N-representability conditions along a potential curve: starting from 4 electrons in 4 orbitals of CrHS₂⁺ with its Cr–S4 bond stretched to 2.35 Å

We compare three geometries.
A. CrHS₂⁺, trigonal planar at the metal, with its Cr–S4 bond stretched from 2.03 to 2.35 Å. Bond lengths in Å: Cr–S3 2.03.
B. CrHS₂⁺, trigonal planar at the metal, with its Cr–S4 bond stretched from 2.03 to 3.30 Å. Bond lengths in Å: Cr–S3 2.03.
C. CrHS₂⁺, trigonal planar at the metal, with its Cr–S4 bond stretched from 2.03 to 3.90 Å. Bond lengths in Å: Cr–S3 2.03.

We keep 4 electrons in 4 localized RHF/def2-SVP orbitals, and freeze the other 52. Filled in the mean field: 1 = d(Cr), 2 = π(Cr–S3). Empty: 3 = π*(Cr–S3), 4 = d′(Cr).

H = Σ h_pq E_pq + ½ Σ (pq|rs)(E_pq E_rs − δ_qr E_ps), where E_pq = a_p†a_q + b_p†b_q, and a and b annihilate up and down electrons. Our bounds are for this finite model, defined by these rounded integrals, with h_pq = h_qp, (pq|rs) = (qp|rs) = (rs|pq) and all others zero. All energies are in millihartree. H leaves out the nuclear repulsion and the frozen electrons' energy, which change with the geometry, so only the gaps can be compared between geometries. Each integral is given at A/B/C.
h11 = −2592/−2692/−2710, h22 = −2300/−2354/−2383, h33 = −1607/−1624/−1618, h44 = −2492/−2585/−2608, h12 = 2/−5/−6, h13 = 4/−5/−5, h23 = −511/−526/−522
(11|11) = 753/798/798, (11|22) = 567/587/592, (11|33) = 358/363/358, (11|44) = 692/722/723, (22|22) = 531/537/545, (22|33) = 389/387/384, (22|44) = 549/562/569, (33|33) = 417/417/418, (33|44) = 355/354/350, (44|44) = 705/719/721
(12|12) = 21/22/22, (13|13) = 8/8/8, (14|14) = 18/17/17, (23|23) = 136/134/130, (24|24) = 22/21/21, (34|34) = 9/8/8
(11|12) = −4/0/0, (11|13) = −2/2/3, (11|23) = 197/204/201, (22|12) = −3/0/0, (22|13) = −2/1/1, (22|23) = 129/131/132, (33|12) = −2/1/1, (33|13) = −1/0/0, (33|23) = −15/−16/−20, (44|12) = 2/6/6, (44|13) = 1/6/6, (44|23) = 183/188/187
(12|13) = 12/13/13, (12|23) = −1/−1/−1, (13|23) = −1/1/1, (14|24) = −3/−4/−4, (14|34) = −2/−2/−2, (24|34) = 13/12/12

We want one set of conditions that bounds the energy E of the lowest singlet well at all three geometries. Which are needed where? The variational 2-RDM (two-electron reduced density matrix) lower bound, or bootstrap, is a semidefinite program. Its unknowns are the one- and two-body moments (expectation values), and it minimizes ⟨H⟩ under conditions that the true state meets. The moments that it finds, the minimizer, need not be those of any state. They can be taken real, and averaged over spin rotations and the changes of orbitals' signs that leave H unchanged. We start with the sum rules ⟨N⟩ = 4, ⟨E_pq N⟩ = 4⟨E_pq⟩ and ⟨S²⟩ = 0, and with ⟨O†O⟩ ≥ 0 for every O that removes two electrons (the P condition), adds two (Q) or moves one (G). At each step we try further conditions, going on to larger ones, up to a limit, if none gains much. We shortlist them by their results, and from that list keep the cheapest that lowers the largest gap at least two thirds as much as the best.

For orbital 1, say, α1 = a1†a1, β1 = b1†b1, α1′ = 1 − α1, n1 = E11, m1 = 2 − n1, S1 is its spin, and z1, s1 and d1 project on zero, single and double occupation. Numbers are computed in floating point unless they are called proved. Proved bounds are rounded outwards. Unproved energies and gains can be off by 1 in their last digit, as we round them so that they add up. Working uses the printed numbers, an expectation value given without working uses the unrounded moments, and a 0 may be a small number rounded.

The upper bounds come from trial states. Their main configurations are given as the number of electrons in each orbital, with their weights rounded down.
At A, the lowest singlet eigenvector is at −6325.989, with 2200 82.6%, 2020 10.1%, 2110 3.8%, 0202 2.7%, 0022 0.27%, 1210 0.14%.
At B, the lowest singlet eigenvector is at −6504.803, with 2200 79.1%, 2020 9.3%, 0202 7.0%, 2110 3.6%, 0022 0.60%, 0112 0.08%.
At C, the lowest singlet eigenvector is at −6566.926, with 2200 79.8%, 2020 8.4%, 0202 7.4%, 2110 3.5%, 0022 0.57%, 0112 0.09%.

Step 1. P, Q and G leave gaps of 0.793, 1.305 and 1.216.

We look at A. We show a few of the moments, rounded, in units of 10⁻⁴. We mostly pick ones that differ a lot from the trial state's, or that a test below depends on.
moment | meaning | trial state | minimizer
d4 | d′(Cr) doubly occupied | 322 | 397
m1 | holes in d(Cr) | 643 | 789
n4 | electrons in d′(Cr) | 644 | 794
z1 | d(Cr) empty | 312 | 375
m1n4 | holes in d(Cr) times electrons in d′(Cr) | 1248 | 1543
E41² | a pair from d(Cr) to d′(Cr) | −3460 | −3684
E42² | a pair from π(Cr–S3) to d′(Cr) | −568 | −1250
Against the trial state, the minimizer changes the terms of H that move no electrons by +0.48. Among the others, it saves most on moving a pair from π(Cr–S3) to d′(Cr) (−1.50).

To find the numbered tests, we scan thousands of simple inequalities at the minimizer, and pick a few that it breaks, favouring short ones with a large estimated gain.

Erdahl's T2 condition is ⟨O†O + OO†⟩ ≥ 0 for any sum O of products of a creator followed by two annihilators. The three-body terms cancel. T2′ extends T2 by letting each of its two squares add its own single annihilators, on any of the same orbitals, to O.
(1) This tests the amplitude for moving a pair from π(Cr–S3) to d′(Cr) with the T2′ operators u = β4a4, v = m1a4 and w = E42a2, writing (u,v) for ⟨u†v + vu†⟩.
(u,u) = ⟨α4β4 + α4′β4⟩ = ⟨½ n4⟩ = ½(794) = 397
(v,v) = ⟨m1 + 2 z1⟩ = 789 + 2(375) = 1539
(w,w) = ⟨1 − m2 − ½ n4 + z2 + ½ m2n4⟩ = 10000 − 2523 − ½(794) + 1072 + ½(199) = 8251.5
(u,v) = ⟨½ m1n4⟩ = ½(1543) = 771.5
(u,w) = ⟨½ E42²⟩ = ½(−1250) = −625
(v,w) = 0
For O = 16u − 8v + w, (O,O) = 256(397) + 64(1539) + 8251.5 − 256(771.5) + 32(−625) − 16(0) = −9124.5, which is impossible. The trial state gives 2947.

We look at B.
moment | meaning | trial state | minimizer
m1 | holes in d(Cr) | 1550 | 1843
n4 | electrons in d′(Cr) | 1562 | 1876
z2 | π(Cr–S3) empty | 1002 | 1040
m2n3 | holes in π(Cr–S3) times electrons in π*(Cr–S3) | 4361 | 4441
E42² | a pair from π(Cr–S3) to d′(Cr) | −462 | −1544
Against the trial state, the minimizer changes the terms of H that move no electrons by +0.91. Among the others, it saves most on moving a pair from π(Cr–S3) to d′(Cr) (−2.27).

(2) This tests the amplitude for moving a pair from π(Cr–S3) to d′(Cr) with the T2 operators u = a4†a2a3, v = b2†a3b4 and w = b4†b2a3.
(u,u) = ⟨α2α3α4′ + α2′α3′α4⟩ = ⟨½ n3 − ¼ m2n3 + ¼ m2n4 − ¼ n3n4 + ⅓ S2·S3 − ⅓ S2·S4 − ⅓ S3·S4⟩ = 18
(v,v) = ⟨β2′α3β4 + β2α3′β4′⟩ = ⟨1 − ½ m2 − ½ n3 − ½ n4 + ¼ m2n3 + ¼ m2n4 + ¼ n3n4 + ⅓ S2·S3 − ⅓ S2·S4 − ⅓ S3·S4⟩ = 7792
(w,w) = ⟨β2α3β4′ + β2′α3′β4⟩ = ⟨½ n3 − ¼ m2n3 + ¼ m2n4 − ¼ n3n4 − ⅓ S2·S3 − ⅓ S2·S4 + ⅓ S3·S4⟩ = 221
(u,v) = ⟨−a4†b4†b2a2⟩ = ⟨−½ E42²⟩ = 772
(u,w) = ⟨a2†b4†b2a4⟩ = ⟨−⅔ S2·S4⟩ = 7
(v,w) = 0
For O = 15u − v − w, (O,O) = 225(18) + 7792 + 221 − 30(772) − 30(7) + 2(0) = −11307, which is impossible. The trial state gives 2839.

(3) The spin of π*(Cr–S3) can couple to π(Cr–S3) only while that holds one electron, and S2·S3 is −¾ in a singlet and ¼ in a triplet. So S2·S3 ≥ −¾ s2.
⟨¾ s2 + S2·S3⟩ = ¾(364) + (−283) = −10, which is impossible. The trial state gives 0.1.

We look at C.
moment | meaning | trial state | minimizer
m1 | holes in d(Cr) | 1617 | 1882
n4 | electrons in d′(Cr) | 1632 | 1917
m1n4 | holes in d(Cr) times electrons in d′(Cr) | 3233 | 3719
E32 | an electron from π(Cr–S3) to π*(Cr–S3) | −1692 | −1658
E42² | a pair from π(Cr–S3) to d′(Cr) | −493 | −1513
Against the trial state, the minimizer changes the terms of H that move no electrons by +0.92. Among the others, it saves most on moving a pair from π(Cr–S3) to d′(Cr) (−2.14), then an electron from π(Cr–S3) to π*(Cr–S3) (−0.65).

(4) This tests the amplitude for moving a pair from π(Cr–S3) to d′(Cr) with the T2 operators u = b2†a1a4 and v = b4†a1a2.
(u,u) = ⟨α1β2′α4 + α1′β2α4′⟩ = ⟨½ m1 − ¼ m1m2 − ¼ m1n4 + ¼ m2n4 + ⅓ S1·S2 + ⅓ S1·S4 + ⅓ S2·S4⟩ = 24
(v,v) = ⟨α1α2β4′ + α1′α2′β4⟩ = ⟨1 − ½ m1 − ½ m2 − ½ n4 + ¼ m1m2 + ¼ m1n4 + ¼ m2n4 + ⅓ S1·S2 + ⅓ S1·S4 + ⅓ S2·S4⟩ = 8037
(u,v) = ⟨−a4†b4†b2a2⟩ = ⟨−½ E42²⟩ = 756
For O = 15u − v, (O,O) = 225(24) + 8037 − 30(756) = −9243, which is impossible. The trial state gives 2569.

T1 is like T2, but for products of three annihilators. Braces limit O to some orbitals. Three sets in braces give the orbitals for each of O's three factors. We can ask that a few orbitals have a positive reduced density matrix, with only the electron numbers and spins that the other orbitals can complete. Its higher moments are new unknowns, shared with any other condition on those orbitals.
A condition's cost is its number of Lagrange multipliers: one for an equation or inequality, and r(r + 1)/2 for each spin block with r rows, which makes 424 for P, Q and G. Its gain is the rise in the bound when we add it and solve again.
To search for good orbitals for a type of condition, we estimate the gains of many choices at one geometry, solve with up to three of the most promising, and list the best at that geometry. Other candidates may just take the orbitals of a numbered test. In all we solve with 17 conditions, and list 10.
condition | cost | gain at A | gain at B | gain at C | largest gap
(3) alone | 1 | 0.001 | 0.025 | 0.030 | 1.280
T1 on {2,3} | 3 | 0.001 | 0.002 | 0.001 | 1.303
(4) with any coefficients | 3 | 0.092 | 0.322 | 0.339 | 0.983
(1) with any coefficients | 6 | 0.204 | 0.110 | 0.090 | 1.195
density matrix of {2,3} | 15 | 0.006 | 0.038 | 0.043 | 1.267
(2) for every choice of orbitals | 24 | 0.083 | 0.379 | 0.384 | 0.926
T2 on {2,3} | 39 | 0.001 | 0.025 | 0.031 | 1.280
T2 on {2,4}†{3}{2,4} | 46 | 0.090 | 0.393 | 0.404 | 0.912
density matrix of {1,2,4} | 78 | 0.459 | 0.614 | 0.588 | 0.691
density matrix of {1,2,3} | 78 | 0.577 | 0.997 | 0.930 | 0.308
We keep the density matrix of {1,2,3}, and the gaps become 0.216, 0.308 and 0.286.

Step 2. The largest gap is at B.
moment | meaning | trial state | minimizer
n4 | electrons in d′(Cr) | 1562 | 1620
m1n4 | holes in d(Cr) times electrons in d′(Cr) | 3097 | 3199
m2n4 | holes in π(Cr–S3) times electrons in d′(Cr) | 284 | 236
n3n4 | electrons in π*(Cr–S3) times electrons in d′(Cr) | 258 | 197
E42² | a pair from π(Cr–S3) to d′(Cr) | −462 | −681

(5) This tests the amplitude for moving a pair from π(Cr–S3) to d′(Cr) with the T2 operators u = E21a4, v = E24a1 and w = E41a2.
(u,u) = ⟨m1 − ½ m1m2 − ½ m1n4 + ½ m2n4 − 2 S1·S2⟩ = 22
(v,v) = ⟨m1 − ½ m1m2 − ½ m1n4 + ½ m2n4 − 2 S2·S4⟩ = 21
(w,w) = ⟨2 − m1 − m2 − n4 + ½ m1m2 + ½ m1n4 + ½ m2n4 − 2 S1·S4⟩ = 16195
(u,v) = ⟨−½ m1 + ¼ m1m2 + ¼ m1n4 − ¼ m2n4 + S1·S2 − S1·S4 + S2·S4⟩ = −11
(u,w) = ⟨−½ E42²⟩ = 341
(v,w) = ⟨−½ E42²⟩ = 341
For O = 20u + 20v − w, (O,O) = 400(22) + 400(21) + 16195 + 800(−11) − 40(341) − 40(341) = −2685, which is impossible. The trial state gives 3495.

(6) This tests the amplitude for moving a pair from π(Cr–S3) to d′(Cr) with the T2 operators u = b2†a1a4, v = b1†a1a4 and w = b4†a1a2.
(u,u) = ⟨α1β2′α4 + α1′β2α4′⟩ = ⟨½ m1 − ¼ m1m2 − ¼ m1n4 + ¼ m2n4 + ⅓ S1·S2 + ⅓ S1·S4 + ⅓ S2·S4⟩ = 10
(v,v) = ⟨α1β1′α4 + α1′β1α4′⟩ = ⟨½ m1 − z1 + ⅔ S1·S4⟩ = 1
(w,w) = ⟨α1α2β4′ + α1′α2′β4⟩ = ⟨1 − ½ m1 − ½ m2 − ½ n4 + ¼ m1m2 + ¼ m1n4 + ¼ m2n4 + ⅓ S1·S2 + ⅓ S1·S4 + ⅓ S2·S4⟩ = 8097
(u,v) = ⟨b2†b1α1′ − b2†b1α4⟩ = ⟨½ E21m1 − ⅓ E21n4 − ⅙ E41E24⟩ = −1
(u,w) = ⟨−a4†b4†b2a2⟩ = ⟨−½ E42²⟩ = 341
(v,w) = ⟨−a4†b4†b1a2⟩ = ⟨−½ E41E42⟩ = −89
For O = 20u − 15v − w, (O,O) = 400(10) + 225(1) + 8097 − 600(−1) − 40(341) + 30(−89) = −3388, which is impossible. The trial state gives 1584.

We solve with 20 conditions, and list 10.
condition | cost | gain at A | gain at B | gain at C | largest gap
T1 on {1,2} | 3 | 0.000 | 0.000 | 0.000 | 0.308
(6) with any coefficients | 6 | 0.000 | 0.038 | 0.064 | 0.270
density matrix of {1,4} | 15 | 0.000 | 0.000 | 0.000 | 0.308
(6) for every choice of orbitals | 24 | 0.000 | 0.028 | 0.056 | 0.280
T1 on {2,3,4} | 37 | 0.091 | 0.048 | 0.053 | 0.260
T2 on {2,4}†{1}{2,4} | 46 | 0.000 | 0.027 | 0.039 | 0.281
T2′ on {1,2} | 81 | 0.000 | 0.000 | 0.000 | 0.308
T2′ on {2,4}†{1}{1,2,4} | 146 | 0.005 | 0.078 | 0.077 | 0.230
T2 on {1,2,4}†{3}{1,2,4} | 216 | 0.028 | 0.062 | 0.056 | 0.246
all of T1 | 220 | 0.178 | 0.196 | 0.191 | 0.112
We keep all of T1, and the gaps become 0.038, 0.112 and 0.095.

The non-parallelity error, the largest gap less the smallest, has gone from 0.512 to 0.074. For comparison, P, Q and G would leave 0.169, 0.388 and 0.351 with all of T1 at a cost of 220, or 0.023, 0.053 and 0.048 with all of T2′ at a cost of 2928.

For the conditions that we kept, the Lagrange multipliers write H as a constant plus terms with nonnegative expectation values (a sum-of-squares certificate, too long to print). Rounding them and the trial states, checking in exact arithmetic and rounding the result outwards proves −6326.027 ≤ E(A) ≤ −6325.988, −6504.915 ≤ E(B) ≤ −6504.802 and −6567.022 ≤ E(C) ≤ −6566.926.
Evaluating the certificate in the trial state shows where the remaining gap at B is, rounded so as to add up: 0.009 in P, 0.075 in Q, 0.025 in the density matrix of {1,2,3} and 0.003 in all of T1. The other condition has under 0.001.